A Landau-level droplet of eight spin-polarized fermions at L = 71 with inverse-square repulsion: bounds from smaller clusters

Eight spin-polarized fermions in the plane are restricted to one Landau level, with orbitals of angular momentum 0, 1, 2, … and total angular momentum L = 71, which leaves 14,012 states. A pair of relative angular momentum m (odd) has the energy V_m = 1/m, which is 1/r² in the lowest level, scaled. Bound the least interaction energy E.

Bounds are rounded outwards (lower ones down, upper ones up), the certificate's constant down, and the first term of each S(x) up. Gaps come from the printed numbers.

The energy is Σ V_m n_m, where n_m ≥ 0 is the mean number of pairs with that m, so conditions on the n_m bound it from below. The m of the 28 pairs sum to 8/2 times the part of L that isn't in the centre of mass, so Σ m n_m ≤ 8·71/2 = 284, a mean m ≤ 71/7. The optimum, on the convex hull of V_m, is n₉ = 12 and n₁₁ = 16, with V₉ = 1/9 and V₁₁ = 1/11, so E ≥ 12·(1/9) + 16·(1/11) → 2.78.

The guiding-centre structure factor at wave number √x is a mean square. Averaged over directions, that says S(x) = 4 exp(x/2) + Σ n_m L_m(x) ≥ 0, with Laguerre's L_m. With the first term rounded up, that optimum has S(0.3) ≈ 4.65 + 12·(−0.418) + 16·(−0.465) ≈ −7.8. Imposing it at 19 points up to x = 5 gives 4.28, at n₃ ≈ 3.05, n₅ ≈ 12.54, n₁₃ ≈ 4.79, n₁₉ ≈ 5.11 and n₂₁ ≈ 2.52 (rounded afterwards). The rounded certificate is V_m ≥ 0.4307 − 0.0193 m + 0.368 L_m(0.4) + 0.0215 L_m(1) + 0.0495 L_m(1.2) for m = 1, 3, …, 71, so E ≥ 28·0.4307 − 0.0193·284 − 0.368·4.89 − 0.0215·6.6 − 0.0495·7.29 ≥ 4.27. The unrounded certificate, which isn't printed, proves the stronger 4.28.

Clusters give another bound. Let e_k(M) be the least energy of k particles with angular momentum M. Any k of the eight have the same energy per pair as the whole, and a mean internal M ≤ 71(k − 1)/7, so the lower convex hull of e_k over all M ≤ 71 bounds that energy. Only M near the mean are listed, but the hull also takes in the others, bounded by diagonalization or by the hull for k − 1.
k = 3, mean M ≤ 142/7: for M = 16 to 25, e₃ ≥ 0.4305, 0.4269, 0.3541, 0.3541, 0.3525, 0.3007, 0.3007, 0.2997, 0.2613, 0.2613. The hull rests on M = 18 and 21, so E ≥ (28/3)·[(5/21)·0.3541 + (16/21)·0.3007] ≥ 2.92.
k = 4, mean M ≤ 213/7: for M = 26 to 35, e₄ ≥ 0.8515, 0.8515, 0.836, 0.8281, 0.7266, 0.7266, 0.7149, 0.7078, 0.6344, 0.6344. The hull rests on M = 30 and 34, so E ≥ (28/6)·[(25/28)·0.7266 + (3/28)·0.6344] ≥ 3.34.

From above, the best single configuration, in the orbitals 1, 2, 3, 11, 12, 13, 14, 15, has n₁, n₃, …, n₁₅ ≈ 2.38, 5.62, 3.18, 2.18, 2.74, 2.93, 2.43, 1.30 and, from all its unrounded n_m, E ≤ 6.28. Diagonalization gives 0.76, 6.38, 4.24, 2.62, 2.23, 2.10, 1.95, 1.76 and E ≤ 5.12, with one unit of L in the centre of mass.
bound | largest matrix | E ≥ | gap/5.12 | time
pairs | 1 | 2.78 | 46% | –
pairs and S(x) | 1 | 4.28 | 16% | 50 ms
k = 3 | 52 | 2.92 | 43% | 20 ms
k = 4 | 511 | 3.34 | 35% | 0.2 s

For L = 68 to 73, the best of these methods, rerun at each L, put E in [4.51, 5.54], [4.43, 5.46], [4.35, 5.12], [4.28, 5.12], [4.20, 5.09], [4.12, 5.04].